Spectral gap of a quantum graph with 14 vertices and 19 wires

The wires are AL, BC, CD, DJ, DN, HJ, IK of length 1; AE, BI, EF, FJ, GI, HK of length 2; AB, BE, CM, EG, FK, GH of length 4. The Hamiltonian is −d²/dx², with ψ continuous and outgoing slopes that add up to zero at each vertex, so λ₁ = 0. Bound the gap λ₂. Which wire's length matters most?

Bounds are rounded outwards (lower ones down, upper ones up). Percentages and ratios come from the printed bounds.

Cutting AL, CM or DN disconnects the graph, so rearrangement compares it only with an interval of the same length 43 (Nicaise): λ₂ ≥ π²/1849 ≥ 0.00533.

From above, take ψ linear on each wire, with A = −1, B = 1, C = 3, D = 2, E = −1, F = −1, G = −2, H = −1, I = −1, J = 0, K = −1, L = −1, M = 9, N = 2.

wire | ℓ | ∫ψ′² | ∫ψ | ∫ψ²
AB | 4 | 1 | 0 | 4/3
AE | 2 | 0 | −2 | 2
AL | 1 | 0 | −1 | 1
BC | 1 | 4 | 2 | 13/3
BE | 4 | 1 | 0 | 4/3
BI | 2 | 2 | 0 | 2/3
CD | 1 | 1 | 5/2 | 19/3
CM | 4 | 9 | 24 | 156
DJ | 1 | 4 | 1 | 4/3
DN | 1 | 0 | 2 | 4
EF | 2 | 0 | −2 | 2
EG | 4 | 1/4 | −6 | 28/3
FJ | 2 | 1/2 | −1 | 2/3
FK | 4 | 0 | −4 | 4
GH | 4 | 1/4 | −6 | 28/3
GI | 2 | 1/2 | −3 | 14/3
HJ | 1 | 1 | −1/2 | 1/3
HK | 2 | 0 | −2 | 2
IK | 1 | 0 | −1 | 1
all | 43 | 49/2 | 3 | 635/3

With its mean removed, λ₂ ≤ (49/2)/(635/3 − 3²/43) = 6321/54556 ≤ 0.1159.

On all such functions, ∫ψ′² − 0.111∫ψ² has the diagonal (1.491, 1.593, 2.028, 2.889, 1.056, 0.954, 0.63, 1.491, 1.815, 2.352, 1.491, 0.963, 0.102, 0.963) and the off-diagonals −1.0185 for ℓ = 1, −0.537 for ℓ = 2 and −0.324 for ℓ = 4. Of its pivots 1.49, 1.52, 1.35, 2.12, 0.647, 0.508, 0.326, 1.17, −1.11, 3.71, 2.43, 0.180, 0.020, 0.106, one is negative, so these functions' gap exceeds 0.111. The rest of a general ψ vanishes at the vertices, adds its energy without a cross term, and costs at least π²/16. By Cauchy–Schwarz, 1/λ₂ ≤ 1/0.111 + 16/π², so λ₂ ≥ 0.09407. Dividing the wires into equal elements, the same two arguments give:

length | nodes | lower | upper | width/upper | time
1 | 38 | 0.0998 | 0.1009 | 1.1% | 3 ms
1/2 | 81 | 0.09999 | 0.10025 | 0.26% | 6 ms
1/4 | 167 | 0.100024 | 0.100088 | 0.064% | 20 ms
1/8 | 339 | 0.100032 | 0.100049 | 0.017% | 90 ms

On a wire of length ℓ, a solution of energy k² is fixed by its end values, which allows an exact count. The number of levels below k² is Σ⌊kℓ/π⌋ plus the number of negative Gaussian pivots of the vertex matrix with diagonal Σ cot kℓ and off-diagonals −1/sin kℓ.

Here every kℓ is below π, so only the pivots count.

k | pivots, A to N | count
0.31628 | 4.74, 4.82, 4.28, 6.75, 2.05, 1.65, 1.00, 3.64, −3.85, 11.4, 7.72, 0.615, 0.045, 0.00075 | 1
0.31629 | 4.74, 4.82, 4.28, 6.75, 2.05, 1.65, 1.00, 3.64, −3.85, 11.4, 7.72, 0.615, 0.045, −0.0012 | 2

The count alone gives 0.1000330 ≤ λ₂ ≤ 0.1000394, and its lower bound is 19 times the first one.

Shortening a wire cannot lower λ₂. Here each in turn loses a length of 1/2.

wire | trial ψ at its vertices | new λ₂ ≥ | new λ₂ ≤ | change of midpoint
CM | 3, 9 | 0.11662 | 0.11663 | +17%
AB | −1, 1 | 0.10051 | 0.10052 | +0.48%
BC | 1, 3 | 0.10668 | 0.10669 | +6.6%
BE | 1, −1 | 0.10079 | 0.10080 | +0.76%
BI | 1, −1 | 0.10167 | 0.10168 | +1.6%
DJ | 2, 0 | 0.10454 | 0.10455 | +4.5%
CD | 3, 2 | 0.10362 | 0.10363 | +3.6%
EG | −1, −2 | 0.10081 | 0.10082 | +0.78%
FJ | −1, 0 | 0.10081 | 0.10082 | +0.78%
GH | −2, −1 | 0.10069 | 0.10070 | +0.66%
GI | −2, −1 | 0.10091 | 0.10092 | +0.88%
HJ | −1, 0 | 0.10149 | 0.10150 | +1.5%
AE | −1, −1 | 0.10038 | 0.10039 | +0.35%
AL | −1, −1 | 0.10019 | 0.10020 | +0.16%
DN | 2, 2 | 0.10050 | 0.10051 | +0.47%
EF | −1, −1 | 0.10036 | 0.10037 | +0.33%
FK | −1, −1 | 0.10037 | 0.10038 | +0.34%
HK | −1, −1 | 0.10029 | 0.10030 | +0.26%
IK | −1, −1 | 0.10032 | 0.10033 | +0.29%

Among these, the largest rise is 17%, for CM.